The anatomy of a DQG certificate for ClBN, (11e, 10o)

The model geometry is linear, with these bond lengths in Å: B–N 1.31; B–Cl 1.68. H is the Coulomb Hamiltonian of 11 electrons in the 10 natural orbitals of a ²B₁ CASSCF/def2-SVP solution, with 9 inner orbitals (7 a₁, 1 b₁, 1 b₂) kept full. This finite model is defined by its integrals in double precision, and its lower bounds say nothing about the continuum.

Orbitals (C2v labels; main atomic weights):
1 (b₂), 2 (b₁): Cl 3pπ
3 (a₁): σ(B–Cl); Cl 3p 60%, B 2s 23%
4 (a₁): σ(B–N); N 2p 55%, B 2p 23%
5 (b₂): π(B–N); N 2p 66%, B 2p 32%
6 (b₁): π(B–N); N 2p 74%, B 2p 21%
7 (b₂): π*(B–N); B 2p 59%, N 2p 33%
8 (a₁): σ*(B–N, B–Cl); B 2s 57%, Cl 3p 15%
9 (b₁): π*(B–N, B–Cl); B 2p 64%, N 2p 24%
10 (a₁): σ*(B–N, B–Cl); B 2p 36%, Cl 3p 11%, N 2s 11%, non-valence 28%

The determinant Φ with occupations |2222210000⟩ and unpaired spins up lies at −538.3811 hartree. E is H's lowest doublet eigenvalue, in millihartree (mEh) from there, and −E will be called the correlation energy. Which spin and symmetry blocks of the D, Q and G conditions carry the lower bound, and which squares hold its slack?

Energy bounds are rounded outwards (lower ones down, upper ones up). The gaps and percentages that follow come from the printed numbers, except the channels' shares in Φ and Ψ, which are rounded to add up to 100%.

⟨H⟩ is linear in the one- and two-electron density matrices (the moments), so its minimum under conditions that every state obeys is a lower bound, here certified in interval arithmetic. The minimizing moments are called the optimum. With annihilators a, occupations n = a†a and their total N, ⟨B†B⟩ ≥ 0 for any linear combination B of monomials aa (D), a†a† (Q) or a†a (G). The moments are averaged over the doublet (Φ's and Ψ's below, too), and obey the sum rules ⟨S²⟩ = 3/4 and ⟨X(N − 11)⟩ = 0 for X = 1 or a†a. So the 11 electrons form 35/2 singlet and 75/2 triplet pairs, and the 9 holes 12 and 24. The singlet operators are P(p,q) = (a_p↑a_q↓ + a_q↑a_p↓)/√2, P(p,p) = a_p↑a_p↓ and C(p,q) = (a†_p↑a_q↑ + a†_p↓a_q↓)/√2, and the triplets are represented by R(p,q) = a_p↑a_q↑ and M(p,q) = a†_p↑a_q↓. Each condition thus splits into a singlet and a triplet channel, which are matrices with a row for each operator.

Full CI (6,940 ²B₁ functions) gives a state Ψ with the leading weights |2222210000⟩ 0.932, |2222012000⟩ 0.016, |2222101010⟩ 0.0098, |2221111100⟩ 0.0055, |2221111001⟩ 0.0027, |2221200110⟩ 0.0024 and occupations 1.996, 1.988, 1.979, 1.976, 1.940, 0.988, 0.062, 0.029, 0.026, 0.016. Another doublet lies only about 6.3 mEh higher, so an optimum may resemble a mixture of states more than Ψ. Ψ proves E ≤ −105.3 and is numerically exact, so a lower bound's gap to that is its own slack. DQG gives E ≥ −138.3 in 0.8 s, a gap of 33.0 mEh, or 31% of the correlation energy.

The multipliers found write H − L = Σ w B†B, with L the bound and w ≥ 0 in mEh, up to the sum rules and the spin average. So in Φ the squares add up to −L = 138.3 mEh. These are the largest, with the leading terms of each normalized B (all such details are uncertified).
block | terms of B that annihilate Φ | its other terms | w | ⟨B†B⟩ in Φ | product
G singlet A₁ | 0.39 C(4,8) + 0.33 C(5,7) + 0.31 C(8,10) + … | −0.25 C(6,6) − 0.22 C(5,5) − 0.22 C(4,4) + 0.20 C(1,1) + 0.19 C(2,2) + … | 1736 | 0.029 | 50.3
G singlet A₁ | 0.56 C(4,10) − 0.50 C(3,8) − 0.25 C(3,10) + … | −0.15 C(4,4) + 0.11 C(1,1) − 0.10 C(7,5) + 0.09 C(2,2) + 0.08 C(9,6) + … | 1028 | 0.038 | 39.1
D singlet A₁ | 0.62 P(10,10) + 0.49 P(8,8) + 0.40 P(9,9) + … | 0.10 P(5,5) + 0.08 P(3,3) + 0.07 P(4,4) + 0.03 P(2,2) + 0.02 P(1,1) + … | 282 | 0.022 | 6.20
G singlet A₁ | 0.67 C(3,10) − 0.46 C(4,8) + 0.21 C(8,10) + … | −0.23 C(4,4) + 0.16 C(3,3) + 0.09 C(2,2) − 0.08 C(6,6) + 0.08 C(1,1) + … | 480 | 0.0090 | 4.32
That is 72% of the sum.

In Ψ they add up to the gap, and the bound would be exact if every B annihilated Ψ. These are the largest there.
block | terms of B that annihilate Φ | its other terms | w | ⟨B†B⟩ in Ψ | product
G singlet A₁ | 0.39 C(4,8) + 0.33 C(5,7) + 0.31 C(8,10) + … | −0.25 C(6,6) − 0.22 C(5,5) − 0.22 C(4,4) + 0.20 C(1,1) + 0.19 C(2,2) + … | 1736 | 0.0020 | 3.47
G singlet A₁ | 0.56 C(4,10) − 0.50 C(3,8) − 0.25 C(3,10) + … | −0.15 C(4,4) + 0.11 C(1,1) − 0.10 C(7,5) + 0.09 C(2,2) + 0.08 C(9,6) + … | 1028 | 0.0020 | 2.06
G singlet B₁ | 0.57 C(3,9) − 0.45 C(6,8) + 0.27 C(4,9) + … | 0.07 C(9,3) − 0.05 C(6,3) − 0.04 C(8,6) − 0.03 C(6,4) − 0.02 C(10,2) + … | 291 | 0.0069 | 2.01
G singlet A₁ | 0.67 C(3,10) − 0.46 C(4,8) + 0.21 C(8,10) + … | −0.23 C(4,4) + 0.16 C(3,3) + 0.09 C(2,2) − 0.08 C(6,6) + 0.08 C(1,1) + … | 480 | 0.0027 | 1.30
That is 27% of the sum.

Each channel's share of those two sums, over all its squares before rounding, and the bound without it:
channel | rows | in Φ | in Ψ | E ≥ without it | factor on the gap
D singlet | 55 | 11% | 8% | −145.4 | ×1.22
D triplet | 45 | < 1% | 15% | −150.2 | ×1.36
Q singlet | 55 | 6% | 11% | −160.7 | ×1.68
Q triplet | 45 | < 1% | 3% | −140.6 | ×1.07
G singlet | 100 | 76% | 51% | −1120 | ×30.7
G triplet | 100 | 7% | 12% | −149.8 | ×1.35

Without the G singlet, the optimum violates G, for example on orbitals 8, 10 [σ*(B–N, B–Cl)]. Take B₁ = a†₈↑a₁₀↑ and B₂ = a†₈↓a₁₀↓.
rounded mean of | Ψ | optimum
B₁†B₁ = (1−n₈↑)n₁₀↑ = n₁₀↑ − n₈↑n₁₀↑ | 0.008 | −0.022
B₂†B₂ = (1−n₈↓)n₁₀↓ = n₁₀↓ − n₈↓n₁₀↓ | 0.008 | −0.022
B₁†B₂ = a†₁₀↑a₈↑a†₈↓a₁₀↓ = −a†₈↓a†₁₀↑a₁₀↓a₈↑ | 0.002 | −0.093
The last column's −0.022 for B₁ is already impossible, and the cross term makes it worse. For B = B₁ + B₂, ⟨B†B⟩ = −0.022 − 0.022 − 2×0.093 = −0.230, against 0.020 in Ψ.

Without the Q singlet, the optimum violates Q, for example on orbital 6 [π(B–N)]. For B = a†₆↑a†₆↓, B†B = (1−n₆↑)(1−n₆↓) = 1 − n₆↑ − n₆↓ + n₆↑n₆↓ has the mean 0.015 in Ψ, but −0.092 in that optimum.

Without the D triplet, the optimum violates D, for example on orbitals 5 [π(B–N)] and 7 [π*(B–N)]. For B = a₇↑a₅↑, B†B = n₅↑n₇↑ has the mean 0.004 in Ψ, but −0.014 in that optimum.

Without the G triplet, the optimum violates G, for example on orbitals 3 [σ(B–Cl)] and 8, 10 [σ*(B–N, B–Cl)]. Take B₁ = a†₈↑a₁₀↓ and B₂ = a†₃↑a₃↓.
rounded mean of | Ψ | optimum
B₁†B₁ = (1−n₈↑)n₁₀↓ = n₁₀↓ − n₈↑n₁₀↓ | 0.006 | 0.001
B₂†B₂ = (1−n₃↑)n₃↓ = n₃↓ − n₃↑n₃↓ | 0.006 | −0.002
B₁†B₂ = a†₁₀↓a₈↑a†₃↑a₃↓ = a†₃↑a†₁₀↓a₈↑a₃↓ | −0.001 | −0.005
The last column's −0.002 for B₂ is already impossible, and the cross term makes it worse. For B = B₁ + B₂, ⟨B†B⟩ = 0.001 − 0.002 − 2×0.005 = −0.011, against 0.010 in Ψ.

Without the D singlet, the optimum violates D, for example on orbitals 5 [π(B–N)] and 7 [π*(B–N)]. Take B₁ = a₅↓a₅↑ and B₂ = a₇↓a₇↑.
rounded mean of | Ψ | optimum
B₁†B₁ = n₅↑n₅↓ | 0.959 | 0.576
B₂†B₂ = n₇↑n₇↓ | 0.018 | 0.004
B₁†B₂ = a†₅↑a†₅↓a₇↓a₇↑ | −0.128 | −0.130
In the last column the cross term's size exceeds the Cauchy–Schwarz limit √(0.576×0.004) = 0.048. For B = B₁ + 3B₂, ⟨B†B⟩ = 0.576 + 9×0.004 − 6×0.130 = −0.168, against 0.353 in Ψ.

Dropping a single symmetry block of G gives these lower bounds, and factors on the gap.
symmetry | rows | singlet | triplet
A₁ | 34 | −1100 (×30.1) | −149.6 (×1.34)
A₂ | 18 | −140.4 (×1.06) | −138.3 (×1.00)
B₁ | 24 | −146.2 (×1.24) | −138.6 (×1.01)
B₂ | 24 | −146.1 (×1.24) | −138.6 (×1.01)